Delsarte–Yudin bounds for 53 pure states on ℂP⁶ with the Gaussian core exp(−4r²)

N = 53 pure states of a system with 7 levels act as classical particles. Unit vectors x and y have the distance r = √(1 − |⟨x,y⟩|²). The energy E sums exp(−4r²) over all 1378 pairs, and E₀ is its minimum.

Bounds are rounded outwards (lower ones down, upper ones up). Gaps come from the printed bounds.

With t = |⟨x,y⟩|², a pair has f(t) = exp(4t − 4). The zonal polynomials of ℂP⁶ are P₁ = (7t − 1)/6, P₂ = (36t² − 16t + 1)/21, P₃ = (165t³ − 135t² + 27t − 1)/56, P₄ = (715t⁴ − 880t³ + 330t² − 40t + 1)/126, … By the addition theorem, each structure factor S_k = 1 + (2/53) Σ_pairs P_k(t) is a sum of squares. For h = Σ c_k P_k,
E = 1404.5 c₀ − 26.5 h(1) + Σ_pairs (f − h) + 26.5 Σ_(k≥1) c_k S_k,
so E₀ ≥ 1404.5 c₀ − 26.5 h(1) if h ≤ f and c₁, c₂, … ≥ 0.

Where should h touch f? The uniform moments are ⟨t^j⟩ = 1/7, 1/28, 1/84, … If S₁ to S_m vanished, a particle's 52 partners would have Σ t^j = 53⟨t^j⟩ − 1 = 46/7, 25/28, −31/84, … up to j = m. Rule m, the Gauss or Radau quadrature for these sums, puts w partners at each root t of a polynomial. As f's derivatives are nonnegative, its Hermite interpolant there is an h ≤ f. Each has c_k ≥ 0, and proves E₀ ≥ 26.5 Σ w f. The last column is the rule's own 1 + Σ w P_(m+1)(t), which no real configuration can make negative. All entries are calculated from the unrounded t and w.
m | polynomial | t (w) | f(t) | lower bound | S_(m+1)
1 | 182t − 23 | 0.126 (52) | 0.03036 | 41.841 | −0.11
2 | t(184t − 25) | 0 (3.63), 0.136 (48.37) | 0.01832, 0.03154 | 42.1875 | 1.4
At m = 3, 144t² + 1112t − 143 has a root outside (0, 1). Rule 2 has S₄ = 0.91, S₅ = 0.97, S₆ = 1.0, S₇ = 0.97, S₈ = 1.0, and nothing negative up to k = 14, so by duality those degrees add nothing.

For an explicit h of degree 2, round the nodes to 0, 0.15, 0.15 (doubled where h is tangent). Calculated unrounded and shown to 10 decimals, f's divided differences are
order 0: 0.0183156389, 0.03337327, 0.03337327
order 1: 0.1003842071, 0.1334930798
order 2: 0.220725818
h = 0.0183156389 + 0.1003842071t + 0.220725818t(t − 0.15)
= 0.0183156389 + 0.0672753344t + 0.220725818t²
= 0.0358094659 + 0.1417505983 P₁ + 0.1287567272 P₂.
Here f − h = t(t − 0.15)² f⁽³⁾(ξ)/6 ≥ 0, h(1) = 0.306316791 and E₀ ≥ 42.176.

The best of 1000 numerical descents has, numerically, 53 inequivalent sites, with t from 0.0002 to 0.285. Its verified energy gives 42.1875 ≤ E₀ ≤ 42.2765. Random positions average 52.047, so the correlation energy (the amount that the upper bound saves) is 9.771. Relative to the correlation energy, the gap is 4.5% at degree 1 and 0.91% at 2.

Of the remaining gap of 0.0890, Σ (f − h) supplies 53.1% (all shares are uncertified, and from unrounded values). Here the trial's pairs are assigned to the relaxed optimum's nearest shell in t:
r | partners, relaxed | partners, trial | share of gap
0.930 | 48.4 | 48.38 | 44.7%
1.000 | 3.63 | 3.62 | 8.4%
The S_k supply 46.9%. Forbidding P_k at degree 2 adds the last column to the relative gap. A 0 means zero within the solvers' tolerance.
k | c_k | relaxed S_k | trial S_k | share of gap | loss
1 | 0.1395 | 0 | 0.00015 | 0.6% | 173%
2 | 0.124 | 0 | 0.013 | 46.3% | 3.5%

No slack term can exceed the gap, so a ground state has every r ≥ 0.59 (by interval bounds on the last f − h; the trial's least is 0.846) and S₁ ≤ 0.0890/(26.5c₁) ≤ 0.025.